Raising a lower bound a few operators at a time: 5 electrons in 4 orbitals of CH₃CH₂···H···SH with H1 1.32 Å from C2 and 1.56 Å from S, with one electron removed

The reacting complex CH₃CH₂···H···SH, with H1 1.32 Å from C2 and 1.56 Å from S, in a straight line. Its heavy atoms lie in the xy plane. We keep 5 electrons in 4 localized ROHF/def2-SVP orbitals of the doublet, and freeze the other 30. Filled in the mean field: 1 = σ(C2–H1–S), 2 = pz(S). Half filled: 3 = sp(C2) − p(S). Empty: 4 = σ*(C2–H1–S).

Let a_p and b_p remove an up and a down electron from orbital p, and E_pq = a_p†a_q + b_p†b_q. Then H = Σ h_pq E_pq + ½ Σ (pq|rs) (E_pq E_rs − δ_qr E_ps) is defined by these rounded integrals, with h_pq = h_qp and (pq|rs) = (qp|rs) = (rs|pq). Any others are set to zero. That can drop small repulsion integrals, apart from their mean field, which we add to h. With that and the rounding, this H is only a model of the active space. Energies are in millihartree.
h11 = −2138, h22 = −1766, h33 = −1682, h44 = −1290, h13 = 123, h14 = 156, h34 = 118
(11|11) = 540, (11|22) = 307, (11|33) = 398, (11|44) = 533, (22|22) = 469, (22|33) = 334, (22|44) = 293, (33|33) = 380, (33|44) = 399, (44|44) = 566
(12|12) = 10, (13|13) = 110, (14|14) = 120, (23|23) = 17, (24|24) = 8, (34|34) = 85
(11|13) = 41, (11|14) = −101, (11|34) = 18, (22|13) = −88, (22|14) = −4, (22|34) = −78, (44|13) = 64, (44|14) = −92, (44|34) = 43
(12|23) = −12, (12|24) = 6, (13|14) = 8, (13|34) = 81, (14|34) = 29, (23|24) = −9

Here we take one electron away, and keep the same orbitals and geometry.

E₀ is the lowest energy of this finite-basis H for 4 electrons with total spin 1. ⟨H⟩ is linear in the moments γ_pq = ⟨E_pq⟩ and Γ(pq|rs) = ⟨E_pq E_rs⟩ − δ_qr γ_ps, the spin-free one- and two-electron reduced density matrices (RDMs). As H is real, we can take the state to be real, with γ_pq = γ_qp and Γ(pq|rs) = Γ(rs|pq) = Γ(qp|sr). Minimizing ⟨H⟩ over all values of the moments that meet a chosen set of necessary conditions is a semidefinite program, and gives a lower bound (the variational 2-RDM method, or bootstrap).

Our operators are the excitations E_pq, the triplet excitations M_pq = √6 b_p†a_q, the singlet pairs S_pq = b_q a_p + b_p a_q, the triplet pairs T_pq = √6 a_q a_p, the hole pairs S† and T†, and c_p = √2 a_p and c†. The square roots only clear fractions. Averaging a state over all directions of its spin leaves γ and Γ unchanged, so we always do so, for trial states too. Then γ and Γ determine the averages of our operators' products. Normal ordering gives
⟨E_pq†E_rs⟩ = δ_pr γ_qs + Γ(qp|rs)
⟨M_pq†M_rs⟩ = 3δ_pr γ_qs − Γ(qp|rs) − 2Γ(qs|rp)
⟨S_pq†S_rs⟩ = Γ(pr|qs) + Γ(ps|qr)
For holes, add 2δ_pq w_rs + 2δ_rs w_pq − δ_ps w_rq − δ_rq w_ps to each Γ(pq|rs), where w = δ − γ.

The N-representability conditions that we impose are:
- Sum rules, two for the number of electrons and one for the total spin: Σ γ_pp = 4, Σ_r Γ(pq|rr) = 3γ_pq and Σ Γ(pq|qp) = −4.
- Box bounds: 0 ≤ γ_pp ≤ 2, 0 ≤ Γ(pp|qq) ≤ 4, and any other γ is within ±1 and Γ within ±2.
- ⟨A†A⟩ ≥ 0 for each single operator A above.
- The square O†O has ⟨O†O⟩ ≥ 0 for every real combination O of the operators in a chosen basis, so that their moment matrix ⟨A†B⟩ is positive semidefinite. It has a block for each type of operator, and the constant 1 counts as type E. Complete blocks give the P (S, T), Q (S†, T†) and G (E, M) conditions.

This H is small enough to diagonalize, so we do that first. To make a trial state, we take the main kets of the exact lowest state, and optimize and round their amplitudes. This trial state, which we don't normalize, gives an upper bound. In its kets, pq creates the singlet pair a_p†b_q† + a_q†b_p†, pp creates a_p†b_p†, and a lone p creates a_p†.
ψ = 100|11 2 3⟩ − 17|33 1 2⟩ − 7|11 2 4⟩ − 7|34 1 2⟩ − 7|44 2 3⟩ + 3|14 2 3⟩
Its energy is U ≈ −5613.214, and its correlation energy, counted from the determinant of its most occupied natural orbitals, is 17.4. The orbitals hold 1.96, 1.00, 1.02 and 0.02 electrons. By the gap we mean U minus the lower bound, and by a gain or loss a rise or fall of the lower bound. We also solve with complete blocks beforehand, and use that bound and E₀ to judge our progress and decide when to stop.

We start with the operators that come nearest to annihilating ψ, those whose ⟨A†A⟩ in ψ is under 0.1 times its average over all states with this number and spin:
Block E: E12, E13, E14, E23, E24, E32, E34, E44
Block M: M11, M12, M13, M14, M24, M34, M44
Block S: all but S11, S12, S13 and S33
Block S†: all but S24†, S34† and S44†
Block T: T14, T24, T34
Block T†: T12†, T13†, T14†
Block c: c4
Block c†: c1†
The bound is then −6899.

At each step we look for single operators or small groups that would rule out the current minimizer, and shortlist them, mainly by cheap estimates that use ψ. We try each candidate by solving again, and keep the one that raises the bound most per operator. Those that we show or work through are picked afterwards: the winner, and a sample that favours large gains and violations. Choices are made before rounding, and ties or very near ties are broken arbitrarily. Gains, losses and computed bounds follow from the rounded gaps, so a very small gain or loss shows as zero. Moments, matrix entries, weights and other diagnostics are each rounded from unrounded values, so they can disagree in the last digits, or show as zero when small. Numbers are computed in floating point unless they are called proved. Proved bounds are rounded outwards, and the windows between them come from the printed numbers, as do percentages. By the minimizer we mean the optimal moments, taken near their analytic centre if they aren't unique.

The dual solution is a certificate: it writes ⟨H⟩ as the bound plus nonnegative terms, such as weighted squares. A term's slack is its value in ψ, so the slacks add up to the gap and show where the bound, or ψ, falls short. In a tight certificate, an operator's square can therefore have a large weight only if the operator nearly annihilates ψ. A certificate's split into squares isn't unique, so squares that we quote in different places can come from different splits. In tables, O combines the new operators, and perhaps some already in the basis, so that its square has a negative average at the minimizer.

Step 1. The gap is 1286. We try 40 candidates, and show 6.
Slack in each block or other part of the certificate, leaving out any that rounds to zero: box bounds 1257, single operators 2, E 15, M 1, S 6, S† 5.
The off-diagonal moments that lower the minimizer's energy most, relative to ψ, are γ14 = −1 (−0.01 in ψ; coefficient 312 in ⟨H⟩, counting every term with this moment), Γ(13|34) = −2 (−0.10 in ψ; coefficient 162 in ⟨H⟩) and γ34 = −1 (−0.05 in ψ; coefficient 236 in ⟨H⟩).
add | O | ⟨O†O⟩ | in ψ | gain
E11, E41, E43 | E13 + 0.8 E43 + 0.6 E41 + 0.5 E11 | −8.4 | 1.6 | 1153
E43 | E43 + 0.8 E13 + 0.8 E14 | −5.4 | 0.91 | 668
M41 | M13 + M14 − M41 | −18 | 5.2 | 394
M43 | M43 − 0.8 M13 − 0.8 M14 | −16 | 3.0 | 389
S13 | S34 + 0.9 S13 | −6.4 | 0.62 | 368
S34† | S11† + 0.9 S34† | −6.4 | 0.79 | 237
We keep E43, which moves an electron from sp(C2) − p(S) to σ*(C2–H1–S).

Step 2. The gap is 618. We try 36 candidates, and show 10.
Terms with most slack, taking at most one from each block: 120(2 + Γ(14|14)) has 224; 152(1 + γ13) has 128; 94(1 + γ14) has 93.
(a) The minimizer has Γ(14|14) = −2 (−0.13 in ψ; coefficient 120 in ⟨H⟩), γ11 = 1.00, γ44 = 0.27, Γ(11|44) = 0.04 and Γ(14|41) = −0.03. For O = M14 − 0.8 M41,
⟨O†O⟩ = [3γ44 − 2Γ(11|44) − Γ(14|41)] + 0.64[3γ11 − 2Γ(11|44) − Γ(14|41)] + 4.8Γ(14|14) = 0.76 + 1.89 − 9.60 = −6.95, against 3.1 in ψ.
Adding M41 would constrain Γ(14|14), γ14 and Γ(13|14), whose box-bound terms have slack 224 + 93 + 32 = 349. It gains 299.
(b) For O = E14 + 0.8 E41,
⟨O†O⟩ = [γ44 + Γ(14|41)] + 0.64[γ11 + Γ(14|41)] + 1.6Γ(14|14) = 0.24 + 0.62 − 3.20 = −2.34, against 1.0 in ψ.
Adding E41 would constrain Γ(14|14), γ13, γ14 and Γ(13|14), whose box-bound terms have slack 224 + 128 + 93 + 32 = 477. It gains 369.
Gains from other candidates: M31 → 131; M33 → 93; M42 → 6; S11 → 298; S12 → 60; S24† → 39; S44† → 308; T34† → 94.
We keep E41, which moves an electron from σ(C2–H1–S) to σ*(C2–H1–S).

Step 3. The gap is 248.7. We try 33 candidates, and show 9.
Slack by part: box bounds 88, single operators 1, E 147, M 1, S 5, S† 5, T 2.
Terms with most slack: the square of E43 + 0.92 E44 + 0.86 E14 + 0.75 E41 + … with weight 75 has 118; 58(1 + γ13) has 49.
(a) The minimizer has Γ(14|33) = −2 (−0.01 in ψ; coefficient 0 in ⟨H⟩), Γ(11|33) = 1.88, Γ(13|31) = −1.02, Γ(13|34) = −0.58, Γ(33|44) = 0.16 and Γ(34|43) = −0.15. For O = S34 + 0.9 S13,
⟨O†O⟩ = [Γ(33|44) + Γ(34|43)] + 0.81[Γ(11|33) + Γ(13|31)] + 1.8[Γ(13|34) + Γ(14|33)] = 0.01 + 0.70 − 4.64 = −3.93, against 0.62 in ψ.
Adding S13 gains 24.2.
(b) The minimizer has Γ(11|13) = −1.05 (−0.16 in ψ; coefficient 82 in ⟨H⟩), γ13 = −1 (−0.16 in ψ; coefficient 246 in ⟨H⟩), Γ(11|11) = 0.89 (1.92 in ψ), γ11 = 1.40 and γ33 = 1.38. For O = E13 + 0.6 E11,
⟨O†O⟩ = [γ33 + Γ(13|31)] + 0.36[γ11 + Γ(11|11)] + 1.2[γ13 + Γ(11|13)] = 0.36 + 0.82 − 2.46 = −1.28, against 1.1 in ψ.
Adding E11 gains 116.0.
Gains from other candidates: E21 → 65.8; E33 → 101.2; M31 → 49.4; M33 → 58.4; S11 → 21.6; S34† → 66.0; T24† → 17.9.
We keep E11, which counts the electrons in σ(C2–H1–S). The new certificate has E11 in the square of E13 + 0.54 E43 + 0.5 E14 + 0.25 E11 + …, with weight 126, and its cross terms with E11 supply 63 of the coefficient 82 of Γ(11|13) in ⟨H⟩.

Step 4. The gap is 132.7. We try 26 candidates, and show 7.
Slack by part: box bounds 39, single operators 1, E 82, M 1, S 4, S† 5, T 1.
Terms with most slack: the square of E14 + 0.58 E13 + 0.46 E41 + 0.42 E43 + … with weight 113 has 48; 12(2 + Γ(12|24)) has 24; 8.0(2 + Γ(14|33)) has 16.
The minimizer has Γ(14|33) = −2 (−0.01 in ψ; coefficient 0 in ⟨H⟩), γ33 = 1.46, Γ(11|33) = 1.74, Γ(13|31) = −0.99, Γ(13|34) = −0.65, Γ(33|44) = 0.35 and Γ(34|43) = −0.23. For O = M13 − 0.8 M43,
⟨O†O⟩ = [3γ33 − 2Γ(11|33) − Γ(13|31)] + 0.64[3γ33 − 2Γ(33|44) − Γ(34|43)] + 1.6[Γ(13|34) + 2Γ(14|33)] = 1.89 + 2.50 − 7.44 = −3.05, against 1.9 in ψ.
Adding M43 gains 8.7.
Other candidates:
add | O | ⟨O†O⟩ | in ψ | gain
E22 | E14 − 0.9 E22 + 0.7 E41 | −3.1 | 1.6 | 64.4
M31 | M34 − 0.9 M31 | −5.8 | 2.2 | 15.5
M33 | M14 − 0.9 M33 | −4.0 | 2.0 | 37.5
M41 | M14 − 0.4 M41 + 0.3 M11 | −0.37 | 0.66 | 7.9
S34† | S13† + 0.9 S34† | −4.1 | 0.62 | 44.3
T23 | T24 − 0.6 T23 | −1.2 | 0.89 | 14.1
We keep E22, which counts the electrons in pz(S). To see why E22 and E11 go together, note that E22|11 2 3⟩ = 0.5 E11|11 2 3⟩. So this ket of ψ is annihilated by E22 − 0.5 E11. Its square averages to 0.013 in ψ, against 1.0 for E22 alone. The new certificate has E22 in the square of E13 + 0.57 E34 − 0.52 E22 + 0.41 E11 + 0.35 E43 + …, with weight 160, and its cross terms with E22 supply −152 of the coefficient −156 of Γ(22|34) in ⟨H⟩.

Step 5. The gap is 68.3. We try 23 candidates.
Slack by part: box bounds 23, E 34, M 7, S 1, S† 3.
Terms with most slack: 12(2 + Γ(12|24)) has 24; the square of E14 + 0.9 E13 + 0.42 E34 + 0.35 E43 + … with weight 158 has 19; the square of M14 + 0.58 M11 + 0.44 M13 + 0.4 M44 + … with weight 52 has 7.
Off the diagonal, the energy is lowered most by Γ(13|34) = −0.36 (−0.10 in ψ; coefficient 162 in ⟨H⟩), γ14 = −0.13 (−0.01 in ψ; coefficient 312 in ⟨H⟩) and γ13 = −0.30 (−0.16 in ψ; coefficient 246 in ⟨H⟩).
As a check, we then solve for each operator not yet in block E, with these gains: the constant → 6.1; E21 → 25.1; E31 → 15.6; E33 → 6.1; E42 → 23.7.
And for each not yet in block M: M21 → 13.9; M22 → 25.4; M23 → 0.0; M31 → 4.5; M32 → 0.0; M33 → 16.9; M41 → 8.7; M42 → 13.6; M43 → 1.0.
And for each not yet in block S: S11 → 5.2; S12 → 24.1; S13 → 9.9; S33 → 0.0.
And for each not yet in block S†: S24† → 22.6; S34† → 8.1; S44† → 10.4.
And for each not yet in block T: T12 → 14.5; T13 → 0.0; T23 → 0.0.
And for each not yet in block T†: T23† → 0.0; T24† → 14.7; T34† → 9.3.
The best of these is also the best of our candidates. We keep M22, which flips the spin in pz(S). The new certificate has M22 in the square of M14 + 0.59 M11 + 0.45 M13 − 0.06 M22 + …, with weight 51, and its cross terms with M22 supply all of the coefficient 12 of Γ(12|24) in ⟨H⟩.

Step 6. The gap is 42.9. We try 19 candidates, and show 11.
Terms with most slack: the square of E14 + 0.97 E13 + 0.48 E34 + 0.37 E43 + … with weight 149 has 18; the square of M14 + 0.59 M11 + 0.45 M13 + 0.42 M44 + … with weight 51 has 6.
(a) The minimizer has Γ(13|34) = −0.36 (−0.10 in ψ; coefficient 162 in ⟨H⟩), γ14 = −0.12 (−0.01 in ψ; coefficient 312 in ⟨H⟩), Γ(34|43) = −0.06 (0.00 in ψ; coefficient 85 in ⟨H⟩), γ11 = 1.85, γ44 = 0.07 and Γ(13|31) = −0.86. For O = E34 + 0.4 E31,
⟨O†O⟩ = [γ44 + Γ(34|43)] + 0.16[γ11 + Γ(13|31)] + 0.8[γ14 + Γ(13|34)] = 0.01 + 0.16 − 0.38 = −0.21, against 0.087 in ψ.
Adding E31 gains 14.9.
(b) The minimizer has Γ(11|11) = 1.74 (1.92 in ψ) and γ14 = −0.12 (−0.01 in ψ; coefficient 312 in ⟨H⟩). For A = S11†, B = S14† and C = S44†,
⟨A†A⟩ = 4 − 4γ11 + 2Γ(11|11) = 0.07
⟨A†B⟩ = −2γ14 + 2Γ(11|14) = 0.10, ⟨B†B⟩ = 2 − γ11 − γ44 + Γ(11|44) + Γ(14|41) = 0.12
⟨A†C⟩ = 2Γ(14|14) = −0.74, ⟨B†C⟩ = −2γ14 + 2Γ(14|44) = 0.26, ⟨C†C⟩ = 4 − 4γ44 + 2Γ(44|44) = 3.76
So O = A − 0.6B + 0.2C has ⟨O†O⟩ = −0.21, against 0.076 in ψ.
Adding S44† gains 9.0.
(c) The minimizer has Γ(11|34) = 0.11 (−0.12 in ψ; coefficient 36 in ⟨H⟩) and Γ(14|33) = −0.21 (−0.01 in ψ; coefficient 0 in ⟨H⟩). For A = M34, B = M11 and C = M31,
⟨A†A⟩ = 3γ44 − 2Γ(33|44) − Γ(34|43) = 0.07
⟨A†B⟩ = −Γ(11|34) − 2Γ(13|41) = −0.08, ⟨B†B⟩ = 3γ11 − 3Γ(11|11) = 0.33
⟨A†C⟩ = 3γ14 − Γ(13|34) − 2Γ(14|33) = 0.42, ⟨B†C⟩ = −3Γ(11|13) = 0.84, ⟨C†C⟩ = 3γ11 − 2Γ(11|33) − Γ(13|31) = 2.59
So O = A + 0.8B − 0.4C has ⟨O†O⟩ = −0.31, against 0.21 in ψ.
Adding M31 gains 3.9.
Gains from other candidates: the constant → 5.4; E33 → 5.4; M33 → 14.8; M41 → 8.5; M43 → 1.1; S11 → 5.3; S13 → 9.7; S34† → 7.0.
We keep E31, which moves an electron from σ(C2–H1–S) to sp(C2) − p(S). Note that E34|34 1 2⟩ = 2 E31|11 2 3⟩ and E34|14 2 3⟩ = E31|11 2 3⟩. In ψ, |34 1 2⟩, |14 2 3⟩ and |11 2 3⟩ have amplitudes −7, 3 and 100, so they cancel in E34 + 0.11 E31. Its square averages to 0.0081 in ψ, against 0.021 for E34 alone. The new certificate has E31 in the square of E34 + 0.57 E13 + 0.2 E31 + 0.17 E43 + …, with weight 157, and its cross terms with E31 supply 63 of the coefficient 162 of Γ(13|34) in ⟨H⟩.

Step 7. The gap is 28.01. We try 19 candidates.
As a check, we then solve for each operator not yet in block E, with these gains: the constant → 4.66; E21 → 1.78; E33 → 4.66; E42 → 0.00.
And for each not yet in block M: M21 → 0.00; M23 → 0.00; M31 → 3.27; M32 → 0.00; M33 → 4.89; M41 → 8.35; M42 → 0.00; M43 → 0.97.
And for each not yet in block S: S11 → 6.28; S12 → 1.70; S13 → 0.09; S33 → 1.58.
And for each not yet in block S†: S24† → 0.02; S34† → 0.80; S44† → 7.25.
And for each not yet in block T†: T23† → 0.00; T24† → 0.00; T34† → 2.48.
The best of these is also the best of our candidates. We keep M41, which moves an electron from σ(C2–H1–S) to σ*(C2–H1–S) and flips its spin. Note that M14|44 2 3⟩ = −M41|11 2 3⟩. These kets have amplitudes −7 and 100 in ψ, so they cancel in M14 − 0.07 M41. Its square averages to 0.015 in ψ, against 0.042 for M14 alone. The new certificate has M41 in the square of M14 + 0.32 M11 + 0.25 M13 − 0.13 M41 + …, with weight 74, and its cross terms with M41 supply 56 of the coefficient 120 of Γ(14|14) in ⟨H⟩.

Step 8. The gap is 19.66. We try 20 candidates, and show 10.
Slack by part: single operators 0.7, E 10.8, M 5.7, S 1.0, S† 1.5.
Terms with most slack: the square of E13 + 0.94 E34 + 0.76 E14 + 0.27 E11 + … with weight 149 has 6; the square of M14 + 0.37 M13 + 0.36 M11 + 0.2 M34 + … with weight 68 has 5.
(a) The minimizer has Γ(11|34) = 0.05 (−0.12 in ψ; coefficient 36 in ⟨H⟩) and γ13 = −0.29 (−0.16 in ψ; coefficient 246 in ⟨H⟩). For A = E34, B = E11, C = E31 and D = 1,
⟨A†A⟩ = γ44 + Γ(34|43) = 0.036
⟨A†B⟩ = Γ(11|34) = 0.047, ⟨B†B⟩ = γ11 + Γ(11|11) = 3.77
⟨A†C⟩ = γ14 + Γ(13|34) = −0.174, ⟨B†C⟩ = Γ(11|13) = −0.27, ⟨C†C⟩ = γ11 + Γ(13|31) = 1.01
⟨A†D⟩ = γ34 = 0.020, ⟨B†D⟩ = γ11 = 1.918, ⟨C†D⟩ = γ13 = −0.285, ⟨D†D⟩ = 1
So O = A − 0.5B + 0.3C + D has ⟨O†O⟩ = −0.050, against 0.026 in ψ.
Adding the constant gains 6.83.
(b) The minimizer has Γ(14|14) = −0.26 (−0.13 in ψ; coefficient 120 in ⟨H⟩), Γ(11|11) = 1.85 and Γ(44|44) = 0.015. For O = S44 + 0.1 S11,
⟨O†O⟩ = 2Γ(44|44) + 0.02Γ(11|11) + 0.4Γ(14|14) = 0.030 + 0.037 − 0.104 = −0.037, against 0.0036 in ψ.
Adding S11 gains 1.60.
Gains from other candidates: E21 → 1.94; E33 → 6.83; M33 → 6.25; S11, S13 and S33 → 12.89; S12 → 2.02; S13 and S33 → 8.66; S44† → 2.43; T23† → 0.00.
We keep the constant.

Step 9. The gap is 12.83. We try 15 candidates, and show 8.
Slack by part: E 9.0, M 2.3, S 0.1, S† 1.4.
Terms with most slack: the square of E34 + 0.96 E13 + 0.63 E14 + 0.64 + … with weight 159 has 6.2; the square of M14 + 0.2 M44 + 0.17 M11 + 0.13 M34 + … with weight 88 has 2.3.
(a) The minimizer has Γ(14|14) = −0.21 (−0.13 in ψ; coefficient 120 in ⟨H⟩). For A = M14, B = M33 and C = M41,
⟨A†A⟩ = 3γ44 − 2Γ(11|44) − Γ(14|41) = 0.0793
⟨A†B⟩ = −2Γ(13|34) − Γ(14|33) = 0.263, ⟨B†B⟩ = 3γ33 − 3Γ(33|33) = 2.87
⟨A†C⟩ = −3Γ(14|14) = 0.631, ⟨B†C⟩ = −2Γ(13|34) − Γ(14|33) = 0.26, ⟨C†C⟩ = 3γ11 − 2Γ(11|44) − Γ(14|41) = 5.78
So O = A − 0.1B − 0.1C has ⟨O†O⟩ = −0.0078, against 0.011 in ψ.
Adding M33 gains 0.91.
(b) The minimizer has Γ(34|34) = −0.10 (0.00 in ψ; coefficient 85 in ⟨H⟩). For A = S44, B = S33, C = S13 and D = S11,
⟨A†A⟩ = 2Γ(44|44) = 0.04
⟨A†B⟩ = 2Γ(34|34) = −0.19, ⟨B†B⟩ = 2Γ(33|33) = 0.13
⟨A†C⟩ = 2Γ(14|34) = −0.07, ⟨B†C⟩ = 2Γ(13|33) = −0.37, ⟨C†C⟩ = Γ(11|33) + Γ(13|31) = 0.98
⟨A†D⟩ = 2Γ(14|14) = −0.42, ⟨B†D⟩ = 2Γ(13|13) = −0.01, ⟨C†D⟩ = 2Γ(11|13) = −0.36, ⟨D†D⟩ = 2Γ(11|11) = 3.81
So O = A + 0.9B + 0.4C + 0.1D has ⟨O†O⟩ = −0.44, against 0.011 in ψ.
Adding S11, S13 and S33 gains 6.31, and separately they gain 0.10, 0.01 and 1.02.
Gains from other candidates: E21 → 0.26; M43 → 0.94; S12 → 0.24; S13 and S33 → 2.24; S33 → 1.02; S34† → 0.80.
We keep S11, S13 and S33. Note that S44|44 2 3⟩ = S11|11 2 3⟩. These kets have amplitudes −7 and 100 in ψ, so they cancel in S44 + 0.07 S11. Its square averages to 0.00009 in ψ, against 0.019 for S44 alone. The new certificate has S11 in the square of S34 + 0.74 S44 + 0.55 S14 + 0.11 S11 + …, with weight 101, and its cross terms with S11 supply 34 of the coefficient 120 of Γ(14|14) in ⟨H⟩.

Step 10. The gap is 6.52. We try 9 candidates, and show 8.
Terms with most slack: the square of M14 + 0.21 M34 − 0.14 M13 + 0.11 M44 + … with weight 129 has 1.8; the square of E13 − 0.4 E14 + 0.36 E34 + 0.29 E11 + … with weight 181 has 1.3; the square of S23† − 0.19 S12† with weight 103 has 1.1.
(a) The minimizer has Γ(24|42) = −0.030 (−0.015 in ψ; coefficient 8 in ⟨H⟩). For A = S24 and B = S12,
⟨A†A⟩ = Γ(22|44) + Γ(24|42) = 0
⟨A†B⟩ = Γ(12|24) + Γ(14|22) = −0.068, ⟨B†B⟩ = Γ(11|22) + Γ(12|21) = 0.96
So O = A + 0.1B has ⟨O†O⟩ = −0.0040, against 0.0078 in ψ.
Adding S12 gains 0.28.
(b) The minimizer has Γ(13|13) = −0.018 (0.000 in ψ; coefficient 110 in ⟨H⟩) and Γ(14|14) = −0.20 (−0.13 in ψ; coefficient 120 in ⟨H⟩). For A = S11†, B = S33†, C = S14† and D = S44†,
⟨A†A⟩ = 4 − 4γ11 + 2Γ(11|11) = 0.060
⟨A†B⟩ = 2Γ(13|13) = −0.035, ⟨B†B⟩ = 4 − 4γ33 + 2Γ(33|33) = 0.044
⟨A†C⟩ = −2γ14 + 2Γ(11|14) = −0.002, ⟨B†C⟩ = 2Γ(13|43) = 0.024, ⟨C†C⟩ = 2 − γ11 − γ44 + Γ(11|44) + Γ(14|41) = 0.022
⟨A†D⟩ = 2Γ(14|14) = −0.40, ⟨B†D⟩ = 2Γ(34|34) = 0.01, ⟨C†D⟩ = −2γ14 + 2Γ(14|44) = 0.04, ⟨D†D⟩ = 4 − 4γ44 + 2Γ(44|44) = 3.92
So O = A + 0.9B − 0.7C + 0.1D has ⟨O†O⟩ = −0.029, against 0.0038 in ψ.
Adding S44† gains 0.66.
(c) The minimizer has γ33 = 1.012 (1.023 in ψ) and Γ(23|32) = −0.998 (−0.991 in ψ; coefficient 17 in ⟨H⟩). For A = E23 and B = E21,
⟨A†A⟩ = γ33 + Γ(23|32) = 0.0140
⟨A†B⟩ = γ13 + Γ(12|23) = −0.139, ⟨B†B⟩ = γ11 + Γ(12|21) = 0.95
So O = A + 0.15B has ⟨O†O⟩ = −0.0063, against 0.0066 in ψ.
Adding E21 gains 0.19.
Gains from other candidates: E42 → 0.16; M31 → 0.08; M33 → 1.02; S24† → 0.51; S34† → 0.45.
We keep M33, which flips the spin in sp(C2) − p(S).

Step 11. The gap is 5.50. We try 9 candidates, and show 6.
(a) The minimizer has Γ(22|34) = −0.067 (−0.049 in ψ; coefficient −156 in ⟨H⟩) and Γ(24|42) = −0.031 (−0.015 in ψ; coefficient 8 in ⟨H⟩). For A = S23, B = S24 and C = S12,
⟨A†A⟩ = Γ(22|33) + Γ(23|32) = 0.014
⟨A†B⟩ = Γ(22|34) + Γ(23|42) = 0.000, ⟨B†B⟩ = Γ(22|44) + Γ(24|42) = 0
⟨A†C⟩ = Γ(12|23) + Γ(13|22) = −0.15, ⟨B†C⟩ = Γ(12|24) + Γ(14|22) = −0.07, ⟨C†C⟩ = Γ(11|22) + Γ(12|21) = 0.96
So O = A + 0.9B + 0.2C has ⟨O†O⟩ = −0.033, against 0.010 in ψ.
Adding S12 gains 0.65.
(b) The minimizer has Γ(13|13) = −0.022 (0.000 in ψ; coefficient 110 in ⟨H⟩) and γ13 = −0.150 (−0.156 in ψ; coefficient 246 in ⟨H⟩). For A = S11†, B = S13†, C = S33† and D = S44†,
⟨A†A⟩ = 4 − 4γ11 + 2Γ(11|11) = 0.067
⟨A†B⟩ = −2γ13 + 2Γ(11|13) = −0.016, ⟨B†B⟩ = 2 − γ11 − γ33 + Γ(11|33) + Γ(13|31) = 0.012
⟨A†C⟩ = 2Γ(13|13) = −0.044, ⟨B†C⟩ = −2γ13 + 2Γ(13|33) = −0.005, ⟨C†C⟩ = 4 − 4γ33 + 2Γ(33|33) = 0.059
⟨A†D⟩ = 2Γ(14|14) = −0.38, ⟨B†D⟩ = 2Γ(14|34) = −0.01, ⟨C†D⟩ = 2Γ(34|34) = 0.02, ⟨D†D⟩ = 4 − 4γ44 + 2Γ(44|44) = 3.92
So O = A + 0.9B + 0.7C + 0.1D has ⟨O†O⟩ = −0.027, against 0.012 in ψ.
Adding S44† gains 0.46.
Gains from other candidates: E21 → 0.57; M31 → 0.25; S24† → 0.50; S34† → 0.33.
We keep S12, which takes a singlet pair from σ(C2–H1–S) and pz(S). Note that S23|33 1 2⟩ = S12|11 2 3⟩. These kets have amplitudes −17 and 100 in ψ, so they cancel in S23 + 0.17 S12. Its square averages to 0.0064 in ψ, against 0.032 for S23 alone. The new certificate has S12 in the square of S23 + 0.34 S24 + 0.18 S12, with weight 61, and its cross terms with S12 supply 7.2 of the coefficient 12 of Γ(12|24) in ⟨H⟩.

Step 12. The gap is 4.85. We try 7 candidates.
Terms with most slack: the square of M14 + 0.23 M44 − 0.09 M41 − 0.07 M33 + … with weight 167 has 1.4; the square of E13 + 0.64 E34 − 0.48 E22 − 0.27 E14 + … with weight 160 has 1.1; the square of S44 + S34 + 0.85 S14 + 0.36 S13 + … with weight 54 has 0.44.
add | O | ⟨O†O⟩ | in ψ | gain
E21 | E23 − 0.5 E24 + 0.13 E21 | −0.0026 | 0.0078 | 0.03
E42 | E12 + 0.04 E42 | −0.0017 | 0.0046 | 0.14
M31 | M11 − 0.16 M31 | −0.0013 | 0.029 | 0.00
M43 | M14 − 0.09 M41 − 0.08 M33 + 0.06 M11 − 0.026 M43 | −0.00072 | 0.0063 | 0.10
S24† | S23† − 0.8 S12† − 0.1 S24† | −0.010 | 0.010 | 0.24
S34† | S13† − 0.2 S33† + 0.16 S34† | −0.0041 | 0.0037 | 0.12
S44† | S11† + 0.9 S33† − 0.7 S14† + 0.1 S44† | −0.022 | 0.0038 | 0.42
We keep S44†, which puts a singlet pair into σ*(C2–H1–S).

Step 13. The gap is 4.43. We try 7 candidates, and show 6.
Slack by part: E 1.58, M 1.32, S 1.07, S† 0.46.
(a) The minimizer has Γ(12|21) = −1.003 (−0.994 in ψ; coefficient 10 in ⟨H⟩) and Γ(12|23) = 0.0008 (−0.0020 in ψ; coefficient −24 in ⟨H⟩). For A = S12†, B = S23† and C = S24†,
⟨A†A⟩ = 2 − γ11 − γ22 + Γ(11|22) + Γ(12|21) = 0.001
⟨A†B⟩ = −γ13 + Γ(12|23) + Γ(13|22) = 0.0011, ⟨B†B⟩ = 2 − γ22 − γ33 + Γ(22|33) + Γ(23|32) = 0.002
⟨A†C⟩ = −γ14 + Γ(12|24) + Γ(14|22) = −0.052, ⟨B†C⟩ = −γ34 + Γ(22|34) + Γ(23|42) = 0.062, ⟨C†C⟩ = 2 − γ22 − γ44 + Γ(22|44) + Γ(24|42) = 0.97
So O = A − 0.9B + 0.1C has ⟨O†O⟩ = −0.011, against 0.010 in ψ.
Adding S24† gains 0.24.
(b) The minimizer has Γ(12|21) = −1.0026 (−0.994 in ψ; coefficient 10 in ⟨H⟩), Γ(12|24) = −0.050 (−0.031 in ψ; coefficient 12 in ⟨H⟩), Γ(12|23) = 0.0008 (−0.0020 in ψ; coefficient −24 in ⟨H⟩), γ22 = 1.0027, Γ(23|32) = −0.995, Γ(23|42) = 0.062 and Γ(24|42) = −0.02. For O = E12 − 0.5 E32 + 0.1 E42,
⟨O†O⟩ = [γ22 + Γ(12|21)] + 0.25[γ22 + Γ(23|32)] + 0.01[γ22 + Γ(24|42)] − Γ(12|23) + 0.2Γ(12|24) − 0.1Γ(23|42) = 0.0001 + 0.0019 + 0.0098 − 0.0008 − 0.0100 − 0.0062 = −0.0052, against 0.0079 in ψ.
Adding E42 gains 0.21.
(c) The minimizer has Γ(11|33) = 1.957 (1.974 in ψ). For A = S13† and B = S34†,
⟨A†A⟩ = 2 − γ11 − γ33 + Γ(11|33) + Γ(13|31) = 0.0114
⟨A†B⟩ = −γ14 + Γ(13|34) + Γ(14|33) = −0.125, ⟨B†B⟩ = 2 − γ33 − γ44 + Γ(33|44) + Γ(34|43) = 0.97
So O = A + 0.1B has ⟨O†O⟩ = −0.0039, against 0.0034 in ψ.
Adding S34† gains 0.39.
Gains from other candidates: M31 → 0.05; M43 → 0.11; T13 → 0.00.
We keep S34†, which puts a singlet pair into sp(C2) − p(S) and σ*(C2–H1–S). The new certificate has S34† in the square of S13† + 0.15 S34† − 0.15 S22† − 0.12 S14† + …, with weight 113, and its cross terms with S34† supply 35 of the coefficient 162 of Γ(13|34) in ⟨H⟩.

With 15 operators added, the bound is −5617.25 and the gap is 4.04. We stop here, because little is left to gain in this way.

Gains from completing one block: E → 0.08; M → 0.04; S† → 0.34; T → 0.00; T† → 0.00.
Completing every block, which gives all of P, Q and G, would leave a gap of 3.63. Adding the T1 and T2 conditions as well, ⟨O†O + OO†⟩ ≥ 0 for every cubic O, would leave 0.342.

Every eigenstate is also stationary, with ⟨[H, E_pq]⟩ = 0, which is linear in the same moments.
This is what the most violated of these conditions would have gained at step 1, where the gap was 1286 and our choice gained 668:
condition | value at the minimizer | gain
⟨[H, E13]⟩ = 0 | 789 | 70
⟨[H, E14]⟩ = 0 | 1017 | 91
⟨[H, E34]⟩ = 0 | 662 | 165
Imposing them for all p and q gains 288 at that step, 0.01 with the final basis, and 0.00 with complete blocks.

The sum-of-squares certificate for the conditions that we chose, rounded to rational numbers and verified in exact arithmetic, proves E₀ ≥ −5617.26. These are some of its main squares:
weight | operator | slack
315 | S14 + 0.26 S34 + 0.17 S13 + 0.15 S33 + … | 0.07
168 | M14 + 0.24 M44 − 0.09 M41 + 0.08 M34 + … | 1.25
97 | E11 + 0.97 E44 + 0.64 E13 − 1.55 + … | 0.19
71 | S23 + 0.25 S24 + 0.17 S12 | 0.47
55 | S34 + 0.57 S44 + 0.19 S13 + 0.12 S33 + … | 0.22
21 | S33 + 0.35 S13 + 0.35 S44 + 0.06 S11 + … | 0.05
Since S14 takes an electron from the nearly empty σ*(C2–H1–S), it nearly annihilates ψ, and its square averages to only 0.0048 there.

With the trial state, we have proved −5617.26 ≤ E₀ ≤ −5613.21, a window of 4.05, or 23% of ψ's correlation energy. Our earlier diagonalization gave E₀ ≈ −5613.56, so the lower bound is off by 3.70 and the upper by 0.35.